A one-dimensional mixture of four Bose gases with contact repulsion

Spinless particles fill an infinite line, with ħ = 1, total density 1 and pair potentials λc δ(x − x′). We bound the ground-state energy per particle, E, at λ = 0.05, 0.2, 0.5 and 5.

Species | Density | Mass | c with A | c with B | c with C | c with D
A (boson) | 0.4 | 1 | 5 | 2 | 0 | 0
B (boson) | 0.2 | 1 | 2 | 3 | 1 | 0
C (boson) | 0.3 | 1 | 0 | 1 | 5 | 4
D (boson) | 0.1 | 0.5 | 0 | 0 | 4 | 5

Bounds on E and e(γ) are rounded outwards (lower ones down, upper ones up). Gaps come from the printed numbers.

A Lieb–Liniger gas of density n, inverse mass μ and coupling g has the energy density μn³e(γ)/2, with γ = g/(μn). Here e rises from γ at weak coupling to π²/3, and is enclosed from its integral equation, at the unrounded γ. The lowest state of any symmetry is bosonic, so this is a lower bound for any set of species that share μ and g. Split H into such pieces, where the μ's of those that hold a species add to at most its 1/mass, and the g's of those that hold a pair to at most its λc. The pieces' energies add to a lower bound.

λ | Piece | n | μ | g | γ | e(γ) ≥ | Energy
0.05 | AB | 0.6 | 0.52 | 0.1 | 0.321 | 0.25011 | 0.014046
0.05 | BC | 0.5 | 0.26 | 0.05 | 0.385 | 0.29289 | 0.004759
0.05 | CD | 0.4 | 0.74 | 0.2 | 0.676 | 0.46912 | 0.011109
0.05 | A | 0.4 | 0.48 | 0.15 | 0.781 | 0.52710 | 0.008096
0.05 | D | 0.1 | 1.26 | 0.05 | 0.397 | 0.30084 | 0.000190
So E ≥ 0.03820.
0.2 | AB | 0.6 | 0.57 | 0.4 | 1.17 | 0.7194 | 0.04429
0.2 | BC | 0.5 | 0.26 | 0.2 | 1.54 | 0.8778 | 0.01426
0.2 | CD | 0.4 | 0.74 | 0.8 | 2.70 | 1.270 | 0.03007
0.2 | A | 0.4 | 0.43 | 0.6 | 3.49 | 1.472 | 0.02025
0.2 | D | 0.1 | 1.26 | 0.2 | 1.59 | 0.8973 | 0.00057
So E ≥ 0.1094.
0.5 | AB | 0.6 | 0.63 | 1 | 2.65 | 1.254 | 0.0853
0.5 | BC | 0.5 | 0.29 | 0.5 | 3.45 | 1.463 | 0.0265
0.5 | CD | 0.4 | 0.71 | 2 | 7.04 | 2.047 | 0.0465
0.5 | A | 0.4 | 0.37 | 1.5 | 10.1 | 2.320 | 0.0275
0.5 | D | 0.1 | 1.29 | 0.5 | 3.88 | 1.558 | 0.0010
So E ≥ 0.186.
5 | AB | 0.6 | 1 | 10 | 16.7 | 2.6308 | 0.28413
5 | CD | 0.4 | 1 | 20 | 50.0 | 3.0421 | 0.09735
5 | D | 0.1 | 1 | 5 | 50.0 | 3.0421 | 0.00152
So E ≥ 0.383. Unused coupling: AA 15, BB 5, BC 5, CC 5.

From above, a group of species shares one Lieb–Liniger wavefunction, with μ averaged over its particles and g over its pairs. Groups that overlap are independent, and add the mean field λc n n′ for each two of their species. Separate domains divide the line; n is then the density inside one, and its energy is weighted by its share.

λ | Group | Domain (share) | n | μ | g | γ | e(γ) ≤ | Energy
0.05 | A | 1 (1) | 0.4 | 1 | 0.25 | 0.625 | 0.4404 | 0.014093
0.05 | B | 1 (1) | 0.2 | 1 | 0.15 | 0.750 | 0.5103 | 0.002041
0.05 | CD | 1 (1) | 0.4 | 1.25 | 0.23125 | 0.463 | 0.3428 | 0.013712
Mean field adds 0.011000, so E ≤ 0.04085.
0.2 | A | 1 (1) | 0.4 | 1 | 1 | 2.50 | 1.212 | 0.03878
0.2 | B | 1 (1) | 0.2 | 1 | 0.6 | 3.00 | 1.353 | 0.00541
0.2 | CD | 1 (1) | 0.4 | 1.25 | 0.925 | 1.85 | 0.9971 | 0.03988
Mean field adds 0.04400, so E ≤ 0.1281.
0.5 | A | 1 (0.71) | 40/71 | 1 | 2.5 | 4.44 | 1.671 | 0.1061
0.5 | C | 1 (0.71) | 30/71 | 1 | 2.5 | 5.92 | 1.908 | 0.0511
0.5 | B | 2 (0.29) | 20/29 | 1 | 1.5 | 2.18 | 1.110 | 0.0528
0.5 | D | 2 (0.29) | 10/29 | 2 | 2.5 | 3.63 | 1.504 | 0.0179
So E ≤ 0.228.
5 | A | 1 (0.68) | 10/17 | 1 | 25 | 42.5 | 3.002 | 0.2078
5 | C | 1 (0.68) | 15/34 | 1 | 25 | 56.7 | 3.070 | 0.0896
5 | B | 2 (0.32) | 0.625 | 1 | 15 | 24.0 | 2.807 | 0.1096
5 | D | 2 (0.32) | 5/16 | 2 | 25 | 40.0 | 2.985 | 0.0292
So E ≤ 0.437.

Method | λ = 0.05 | λ = 0.2 | λ = 0.5 | λ = 5
E ≥, pieces of one species (0.03 s per λ) | 0.02437 | 0.0653 | 0.102 | 0.156
E ≥, pieces of up to two species (0.07 s) | 0.03820 | 0.1094 | 0.186 | 0.383
E ≥, pieces of up to three species (0.07 s) | 0.03820 | 0.1094 | 0.186 | 0.383
E ≥, pieces of up to four species (0.07 s) | 0.03820 | 0.1094 | 0.186 | 0.383
E ≤, all independent | 0.04138 | 0.1334 | 0.273 | 1.857
E ≤, one group | 0.04595 | 0.1601 | 0.340 | 1.253
E ≤, all apart | 0.09296 | 0.3004 | 0.582 | 1.476
E ≤, best grouping | 0.04085 | 0.1281 | 0.228 | 0.437
best gap/upper bound | 6.5% | 15% | 18% | 12%